Delsarte–Yudin bounds for 27 particles on the sphere S³ with the soft-core repulsion 1/(1 + r³)

N = 27 classical particles lie on the unit sphere in ℝ⁴, and r is the chord between two. The energy E sums 1/(1 + r³) over all 351 pairs, and E₀ is its minimum. Particles may coincide.

Bounds are rounded outwards (lower ones down, upper ones up). Gaps and the slack on the trial come from the printed bounds, and shares of the slack are rounded so that they add up.

Write 1/(1 + r³) as f(t), with t = x·y = 1 − r²/2. The zonal polynomials of S³ are P₁ = t, P₂ = (4t² − 1)/3, P₃ = 2t³ − t, P₄ = (16t⁴ − 12t² + 1)/5, P₅ = (16t⁵ − 16t³ + 3t)/3, … By the addition theorem, each structure factor S_k = 1 + (2/27) Σ_pairs P_k(t) is a sum of squares. For h = Σ c_k P_k,
E = 364.5 c₀ − 13.5 h(1) + Σ_pairs (f − h) + 13.5 Σ_(k≥1) c_k S_k,
so E₀ ≥ 364.5 c₀ − 13.5 h(1) if h ≤ f and c₁, c₂, … ≥ 0. Numerically f = 0.336 + 0.387 P₁ + 0.236 P₂ + 0.0917 P₃ + 0.0123 P₄ − 0.0156 P₅ − 0.0182 P₆ − 0.0129 P₇ + … The negative P₅ term rules out h = f.

Linear programs find h, and interval arithmetic proves h ≤ f. The dual optimum (uncertified) gives a particle w partners at each contact point t, and its first negative S_k shows the least degree worth trying next.
degree | t (w) with w ≥ 0.01 | f(t) | lower bound | next S_k ≤ −0.002 (k ≤ 20) | seconds
1 | −0.038 (26) | 0.251 | 87.9 | S₂ = −7.6 | 0.04
2 | −1 (5), 0.19 (21) | 0.111, 0.327 | 100.11 | S₃ = −7.7 | 0.04
3 | −0.562 (11.4), 0.352 (14.2), 1 (0.4) | 0.153, 0.404, 1 | 106.444 | S₄ = −2.0 | 0.03
4 | −0.608 (10), 0.274 (15.1), 1 (0.93) | 0.148, 0.364, 1 | 106.560 | S₇ = −1.0 | 0.03
7 | −0.663 (6.7), −0.403 (4.1), 0.298 (14.3), 1 (0.85) | 0.142, 0.175, 0.375, 1 | 106.627 | – | 0.04

The best of 300 descents puts the particles on 15 sites, to within r = 0.02: 12 sites holding 2 and 3 sites holding 1. Between sites t runs from −0.934 to 0.496. Its S_k start 8.9×10⁻⁵, 0.0019, 0.0030, 0.57, 5.0, 2.4, 0.24. Its verified energy gives 106.627 ≤ E₀ ≤ 106.833. Random positions average 117.80, so the correlation energy (the amount that the upper bound saves) is 10.97. Relative to the correlation energy, the gap is 173% at degree 1, 61% at 2, 3.5% at 3, 2.5% at 4 and 1.9% at 7.

A short certificate is exactly
h = 0.32955 + 0.3707 P₁ + 0.2117 P₂ + 0.0763 P₃ + 0.0061 P₄ + 0.0056 P₇,
with h ≤ f proved on 23 subintervals. It has h(1) = 0.99995 against f(1) = 1, so E₀ ≥ 106.621. Its slack on the trial is 0.212. From unrounded values, the S_k supply 35.1% of that, including S₂ (2.6%), S₄ (22.3%) and S₇ (8.5%). The table shares out the rest, assigning the trial's pairs to the nearest local minimum of f − h.
t | P₁, P₂, P₃, P₄, P₇ | f | h | pairs | share of slack
−0.659 | −0.659, 0.246, 0.087, −0.239, −0.084 | 0.14197 | 0.14196 | 109 | 5.5%
−0.409 | −0.409, −0.11, 0.272, −0.112, −0.031 | 0.17450 | 0.17449 | 24 | 0.3%
0.298 | 0.298, −0.215, −0.245, 0.012, −0.086 | 0.37543 | 0.37541 | 206 | 58.8%
1 | 1, 1, 1, 1, 1 | 1.00000 | 0.99995 | 12 | 0.3%

The same h gives E₀ ≥ 0.164775N² − 0.499975N for every N.
N | lower | trial's sites × occupancy | upper
25 | 90.485 | 10×2 + 5×1 | 90.682
26 | 98.388 | 12×2 + 2×1 | 98.587
27 | 106.621 | 12×2 + 3×1 | 106.833
28 | 115.184 | 13×2 + 2×1 | 115.406
29 | 124.076 | 14×2 + 1×1 | 124.266

Must particles come close? If all pairs have r ≥ r₀, h ≤ f is only needed there, and degree 20 gives E ≥ 106.647 for r₀ = 0.05, E ≥ 106.702 for r₀ = 0.1 and E ≥ 106.885 for r₀ = 0.2. The last exceeds the upper bound, so every ground state has a pair with r < 0.2.